Delsarte–Yudin bounds for 57 axes on ℝP³ with the Yukawa repulsion exp(−2.5r)/r

N = 57 undirected axes in ℝ⁴ act as classical particles. Two at an angle θ have the distance r = sin θ. (As unit quaternions they are orientations of a rigid body, and θ is half the rotation angle.) The energy E sums exp(−2.5r)/r over all 1596 pairs, and E₀ is its minimum.

Bounds are rounded outwards (lower ones down, upper ones up). Gaps come from the printed bounds, and shares of the gap are rounded so that they add up.

Write exp(−2.5r)/r as f(t), with t = cos²θ. The zonal polynomials of ℝP³ are P₁ = (4t − 1)/3, P₂ = (16t² − 12t + 1)/5, P₃ = (64t³ − 80t² + 24t − 1)/7, P₄ = (256t⁴ − 448t³ + 240t² − 40t + 1)/9, P₅ = (1024t⁵ − 2304t⁴ + 1792t³ − 560t² + 60t − 1)/11, P₆ = (4096t⁶ − 11264t⁵ + 11520t⁴ − 5376t³ + 1120t² − 84t + 1)/13, … By the addition theorem, each structure factor S_k = 1 + (2/57) Σ_pairs P_k(t) is a sum of squares. For h = Σ c_k P_k,
E = 1624.5 c₀ − 28.5 h(1) + Σ_pairs (f − h) + 28.5 Σ_(k≥1) c_k S_k,
so E₀ ≥ 1624.5 c₀ − 28.5 h(1) if h ≤ f and c₁, c₂, … ≥ 0.

Where should h touch f? The uniform moments are ⟨t^j⟩ = 1/4, 1/8, 5/64, 7/128, 21/512, 33/1024, … If S₁ to S_m vanished, a particle's 56 partners would have Σ t^j = 57⟨t^j⟩ − 1 = 53/4, 49/8, 221/64, 271/128, 685/512, 857/1024, … up to j = m. Rule m, the Gauss or Radau quadrature for these sums, puts w partners at each root t of a polynomial. As f's derivatives are nonnegative, its Hermite interpolant there is an h ≤ f. Each has c_k ≥ 0, and proves E₀ ≥ 28.5 Σ w f. The last column is the rule's own 1 + Σ w P_(m+1)(t), which no real configuration can make negative. All entries are calculated from the unrounded t and w.
m | polynomial | t (w) | f(t) | lower bound | S_(m+1)
1 | 224t − 53 | 0.237 (56) | 0.1288 | 205.6 | −9.6
2 | t(106t − 49) | 0 (27.34), 0.462 (28.66) | 0.08208, 0.2180 | 242.0 | −5.7
3 | 752t² − 504t + 37 | 0.084 (38.98), 0.586 (17.02) | 0.09547, 0.3114 | 257.10 | −3.0
4 | t(592t² − 496t + 75) | 0 (16.72), 0.198 (26.89), 0.640 (12.39) | 0.08208, 0.1190, 0.3717 | 261.533 | −0.14
5 | 1408t³ − 1200t² + 192t − 1 | 0.005 (17.95), 0.205 (25.81), 0.641 (12.24) | 0.08286, 0.1208, 0.3737 | 261.615 | 5.4
At m = 6, the rule has a root outside (0, 1). Rule 5 has S₇ = −1.2, S₈ = −0.11, S₉ = 1.8, S₁₀ = 0.56, S₁₁ = 2.0.

For an explicit h of degree 5, round the nodes to 0.01, 0.01, 0.21, 0.21, 0.64, 0.64 (doubled where h is tangent). Calculated unrounded and shown to 6 decimals, f's divided differences are
order 0: 0.083539, 0.083539, 0.121945, 0.121945, 0.371884, 0.371884
order 1: 0.147141, 0.192029, 0.248678, 0.581253, 1.291263
order 2: 0.224442, 0.283245, 0.77343, 1.651184
order 3: 0.294017, 0.778071, 2.04129
order 4: 0.76834, 2.005109
order 5: 1.963126
h = 0.083539 + 0.147141(t − 0.01) + 0.224442(t − 0.01)² + 0.294017(t − 0.01)²(t − 0.21) + 0.76834(t − 0.01)²(t − 0.21)² + 1.963126(t − 0.01)²(t − 0.21)²(t − 0.64)
= 0.082082 + 0.144376t + 0.129332t² + 0.612024t³ − 1.351836t⁴ + 1.963126t⁵
= 0.188747 + 0.513279 P₁ + 0.470345 P₂ + 0.277883 P₃ + 0.107761 P₄ + 0.021088 P₅.
Here f − h = (t − 0.01)²(t − 0.21)²(t − 0.64)² f⁽⁶⁾(ξ)/720 ≥ 0, h(1) = 1.579103 and E₀ ≥ 261.61.

Rule 5 violates S₇ ≥ 0. Linear programs go further, with h ≤ f proved in interval arithmetic.
degree | k > 5 held at S_k ≈ 0 | nearest shells t (w) with w ≥ 0.01, uncertified | lower bound | next S_k ≤ −0.002 (k ≤ 20) | seconds
7 | 7 | 0.013 (19.85), 0.218 (24.17), 0.644 (11.99) | 261.751 | S₈ = −1.2 | 0.03
8 | 7, 8 | 0.093 (12.39), 0.25 (18.29), 0.648 (11.63) | 261.900 | S₁₁ = −0.012 | 0.04
11 | 7, 8, 11 | 0.093 (12.38), 0.25 (18.27), 0.648 (11.63) | 261.900 | – | 0.04

The best of 1000 numerical descents has, numerically, 23 kinds of site, with t from 0 to 0.713. Its verified energy gives 261.900 ≤ E₀ ≤ 262.292. Random positions average 344.53, so the correlation energy (the amount that the upper bound saves) is 82.24. Relative to the correlation energy, the gap is 69% at degree 1, 25% at 2, 6.3% at 3, 0.92% at 4, 0.82% at 5, 0.66% at 7, 0.48% at 8 and 0.48% at 11.

Of the remaining gap of 0.392, Σ (f − h) supplies 47.8% (all shares are uncertified, and from unrounded values). Here the trial's pairs are assigned to the relaxed optimum's nearest shell in t:
r | partners, relaxed | partners, trial | share of gap
0.594 | 11.6 | 11.51 | 40.4%
0.866 | 18.3 | 18.25 | 7.0%
0.952 | 12.4 | 11.68 | 0.3%
1.000 | 13.7 | 14.56 | 0.1%
The S_k supply 52.2%. Forbidding P_k at degree 11 adds the last column to the relative gap. A 0 means zero within the solvers' tolerance.
k | c_k | relaxed S_k | trial S_k | share of gap | loss
1 | 0.493 | 0 | 0.00061 | 2.2% | 144%
2 | 0.430 | 0 | 0.0015 | 4.8% | 60%
3 | 0.229 | 0 | 0.0026 | 4.3% | 22%
4 | 0.0663 | 0 | 0.054 | 26.0% | 5.4%
5 | 0 | 0.40 | 0.47 | 0% | 0
6 | 0 | 4.2 | 3.9 | 0% | 0
7 | 0.00924 | 0 | 0.15 | 10.1% | 0.35%
8 | 0.00541 | 0 | 0.078 | 3.1% | 0.18%
9 | 0 | 0.13 | 0.41 | 0% | 0
10 | 0 | 2.9 | 2.2 | 0% | 0
11 | 0.000437 | 0 | 0.54 | 1.7% | 0.00017%

No slack term can exceed the gap, so a ground state has every r ≥ 0.32 (by interval bounds on the last f − h; the trial's least is 0.536) and S₁ ≤ 0.392/(28.5c₁) ≤ 0.028.